The best order of 8 unequal inverse-square repellers in a linear harmonic trap

8 classical particles move on the x axis: 3 of kind A (charge q = 1, trap energy 0.5x² − 0.5x), 3 of kind B (charge q = 1, trap energy 0.5x² − 0.2x), 1 of kind C (charge q = 2, trap energy x² − x) and 1 of kind D (charge q = 3, trap energy 1.5x² − 0.3x). A pair at distance r adds qq′/r². Find the order in the ground state, and enclose its energy E₀.

Bounds, including the cost of other orders, are rounded outwards (lower ones down, upper ones up), and the closest rival's energy down and its slack up. Percentages come from the printed bounds.

In a fixed order each pair energy is convex in x′ − x, so it lies above its tangent at trial positions, a constant force 2qq′/r³. The particles then decouple. With G the net force on one from the others and the linear term, minimizing kx²/2 − Gx, where k = q, gives E ≥ E_trial − Σ (kx − G)²/(2k) for that whole order. Take BBBDCAAA at −3.024, −2.094, −1.277, −0.22, 1.017, 1.954, 2.768, 3.698. For each later particle, a row gives the distance, the pair energy and the force on that particle.
B₁ | 0.93, 1.1562, 2.4865 | 1.747, 0.32765, 0.3751 | 2.804, 0.38156, 0.2722 | 4.041, 0.12248, 0.0606 | 4.978, 0.04035, 0.0162 | 5.792, 0.02981, 0.0103 | 6.722, 0.02213, 0.0066
B₂ | 0.817, 1.49815, 3.6674 | 1.874, 0.85424, 0.9117 | 3.111, 0.20665, 0.1328 | 4.048, 0.06103, 0.0302 | 4.862, 0.0423, 0.0174 | 5.792, 0.02981, 0.0103
B₃ | 1.057, 2.68517, 5.0807 | 2.294, 0.38005, 0.3313 | 3.231, 0.09579, 0.0593 | 4.045, 0.06112, 0.0302 | 4.975, 0.0404, 0.0162
D₄ | 1.237, 3.92114, 6.3398 | 2.174, 0.63475, 0.5839 | 2.988, 0.33602, 0.2249 | 3.918, 0.19543, 0.0998
C₅ | 0.937, 2.27798, 4.8623 | 1.751, 0.65232, 0.7451 | 2.681, 0.27825, 0.2076
A₆ | 0.814, 1.50922, 3.7081 | 1.744, 0.32878, 0.377
A₇ | 0.93, 1.1562, 2.4865
particle | G | kx | slack
B₁ | −3.0275 | −3.024 | 6.1×10⁻⁶
B₂ | −2.0833 | −2.094 | 5.7×10⁻⁵
B₃ | −1.2752 | −1.277 | 1.6×10⁻⁶
D₄ | −0.6838 | −0.66 | 9.4×10⁻⁵
C₅ | 2.0495 | 2.034 | 6.0×10⁻⁵
A₆ | 1.9668 | 1.954 | 8.2×10⁻⁵
A₇ | 2.7495 | 2.768 | 0.00017
A₈ | 3.704 | 3.698 | 1.8×10⁻⁵
The rows' pair energies sum to 2.08018 + 2.69218 + 3.26253 + 5.08734 + 3.20855 + 1.838 + 1.1562, and the trap adds 17.38253. The minimum for BBBDCAAA is therefore in [36.70702, 36.70752].

trial for BBBDCAAA | lower | upper | gap/E₀
equal spacing 1 from −3.1, matched to the equilibrium | 11 | 38 | 74%
equilibrium rounded to 0.1 | 34.7 | 36.8 | 5.7%
equilibrium rounded to 0.01 | 36.658 | 36.709 | 0.14%
equilibrium rounded to 0.001 | 36.70702 | 36.70752 | 0.0014%

The closest rival, BBBDACAA, taken at −3.04, −2.11, −1.29, −0.24, 0.79, 1.71, 2.71, 3.65, has the unbalanced forces 0.017, 0.069, −0.111, −0.051, 0.036, 0.045, −0.042, 0.027, so it can't go below its energy less its slack, 36.8050 − 0.0116 = 36.7934. Certifying all 1120 orders at their equilibria, in interval arithmetic, took 2.6 s. The table has the lowest 14 and the highest two.
rank | order | spacings | E, at least
1 | BBBDCAAA | 0.93, 0.82, 1.06, 1.24, 0.94, 0.81, 0.93 | 36.70749
2 | BBBDACAA | 0.93, 0.81, 1.05, 1.03, 0.92, 1.00, 0.94 | 36.8045
3 | BBDBCAAA | 0.95, 1.13, 1.03, 0.91, 0.92, 0.81, 0.93 | 36.836
4 | BBDBACAA | 0.95, 1.13, 1.01, 0.73, 0.90, 0.99, 0.94 | 37.072
5 | BBDCBAAA | 0.95, 1.14, 1.23, 0.89, 0.75, 0.80, 0.92 | 37.264
6 | BBBDAACA | 0.93, 0.81, 1.05, 1.02, 0.74, 0.94, 1.15 | 37.277
7 | BBDABCAA | 0.95, 1.13, 1.01, 0.72, 0.90, 0.99, 0.94 | 37.291
8 | BBDACBAA | 0.95, 1.14, 1.03, 0.90, 0.91, 0.81, 0.93 | 37.382
9 | BBADBCAA | 0.93, 0.82, 1.04, 1.02, 0.92, 1.00, 0.94 | 37.425
10 | BBDCABAA | 0.95, 1.14, 1.23, 0.89, 0.74, 0.80, 0.92 | 37.488
11 | BBBADCAA | 0.92, 0.80, 0.76, 1.00, 1.26, 1.01, 0.95 | 37.500
12 | BDBBCAAA | 1.31, 1.03, 0.73, 0.88, 0.92, 0.80, 0.92 | 37.584
13 | BBDBAACA | 0.95, 1.13, 1.01, 0.72, 0.73, 0.92, 1.14 | 37.590
14 | BBDACABA | 0.95, 1.14, 1.03, 0.90, 0.91, 0.79, 0.93 | 37.623
1119 | CAABABBD | 0.95, 0.71, 0.67, 0.66, 0.66, 0.69, 1.01 | 47.89
1120 | CAAABBBD | 0.95, 0.71, 0.67, 0.66, 0.66, 0.69, 1.01 | 48.09
The first equilibrium's energy is at most 36.70750. So 36.70749 ≤ E₀ ≤ 36.70750, and the ground state is BBBDCAAA. Any other order costs at least 0.097 more, about 0.26% of E₀.